An electron in a layer with image forces, a magnetic field and a Neumann wall: Temple and Lehmann bounds

In effective atomic units, H = −½ d²/dz² − 0.25/z + 0.125(z − 1)² acts in the 1D continuum region 0 < z < 2, with ψ = 0 at z = 0 and ∂ψ/∂z = 0 at z = 2. The 1/z term is the attraction to an image charge. A magnetic field B = 0.5 lies in the plane of the walls, and the momentum along them centres its parabola at z = 1. Enclose E, the second level.

Bounds, including intermediate ones, are rounded outwards (lower ones down, upper ones up). Gaps and percentages come from the printed numbers.

If E < ρ ≤ E₃, the third level, then (H − E)(H − ρ) ≥ 0. That gives Temple's E ≥ ⟨H⟩ − variance/(ρ − ⟨H⟩) whenever ⟨H⟩ < ρ. A polynomial with two nodes whose local energy Hψ/ψ is proved to exceed 7.33 shows that E₃ does too. Rounding down, take ρ = 7.3.

Put z = 2x and write ψ = f(x). On 0 < x < 1,
  Hf = [−x f″ − (1 − x + 4x² − 4x³)f]/(8x).
The measure is dx, and f needs f(0) = 0 and f′(1) = 0. The first three basis functions are
  f₁ = 2x − x²,  Hf₁ = (3/8)x − (9/8)x² + (3/2)x³ − ½x⁴
  f₂ = 3x² − 2x³,  Hf₂ = −3/4 + (9/8)x + (5/8)x² − (7/4)x³ + (5/2)x⁴ − x⁵
  f₃ = 4x³ − 3x⁴,  Hf₃ = −3x + 4x² + (7/8)x³ − (19/8)x⁴ + (7/2)x⁵ − (3/2)x⁶
i, j | ⟨fᵢ, fⱼ⟩ | ⟨fᵢ, Hfⱼ⟩ | ⟨Hfᵢ, Hfⱼ⟩
1, 1 | 8/15 | 247/3360 | 463/40320
1, 2 | 13/30 | 71/1120 | 103/5760
2, 2 | 13/35 | 1049/10080 | 1311/7040
1, 3 | 38/105 | 47/840 | 1459/55440
2, 3 | 9/28 | 1157/10080 | 18849/98560
3, 3 | 2/7 | 31727/221760 | 385183/1281280

The 2×2 secular equation 87360ε² − 235952ε + 30749 = 0 has roots 0.13730 and 2.5637 (rounded up), so E ≤ 2.5637. Lehmann's vector, which maximizes the Temple bound, is near
  f = 13f₁ − 16f₂ = 26x − 61x² + 32x³,
  Hf = 12 − (105/8)x − (197/8)x² + (95/2)x³ − (93/2)x⁴ + 16x⁵,
with ⟨H⟩ = 127949/49920 ≈ 2.563 and variance 1.947. Subtracting 1.947/4.737 ≈ 0.411 gives E ≥ 2.152.
The 3×3 secular equation ε³ − 10.75234ε² + 21.67827ε − 2.771979 ≈ 0 has roots 0.13707, 2.4885 and 8.1269 (rounded up), so E ≤ 2.4885. Lehmann's vector is near
  f = 2f₁ − 3f₃ = 4x − 2x² − 12x³ + 9x⁴,
  Hf = (39/4)x − (57/4)x² + (3/8)x³ + (49/8)x⁴ − (21/2)x⁵ + (9/2)x⁶,
with ⟨H⟩ = 67285/26752 ≈ 2.5151 and variance 0.4044. Subtracting 0.4044/4.785 ≈ 0.0845 gives E ≥ 2.4306.

More polynomials close the gap, which is given relative to Δ = E₃ − E ≈ 4.87:
functions | Ritz upper | Temple with Ritz's vector | Lehmann lower | gap/Δ | seconds
2 | 2.57 | 2.15 | 2.15 | 0.086 | 0.002
3 | 2.489 | 2.393 | 2.433 | 0.011 | 0.004
4 | 2.4647 | 2.4567 | 2.4626 | 4.3e-4 | 0.004
5 | 2.46417 | 2.46323 | 2.46391 | 5.3e-5 | 0.005
7 | 2.46409713 | 2.46409502 | 2.46409613 | 2.1e-7 | 0.009
9 | 2.46409706100 | 2.46409705912 | 2.46409706017 | 1.7e-10 | 0.01

At ρ = 7.3, raising the lower bound from 2.433 to 2.46409706017 closes 56% of the 3-function gap.

Local-energy bounds on the same level with ∂ψ/∂z = −σψ at z = 2:
σ | lower | upper
0 | 2.4640 | 2.4641
0.5 | 2.7119 | 2.7120
5 | 3.8265 | 3.8266
∞ (ψ = 0) | 4.5776 | 4.5777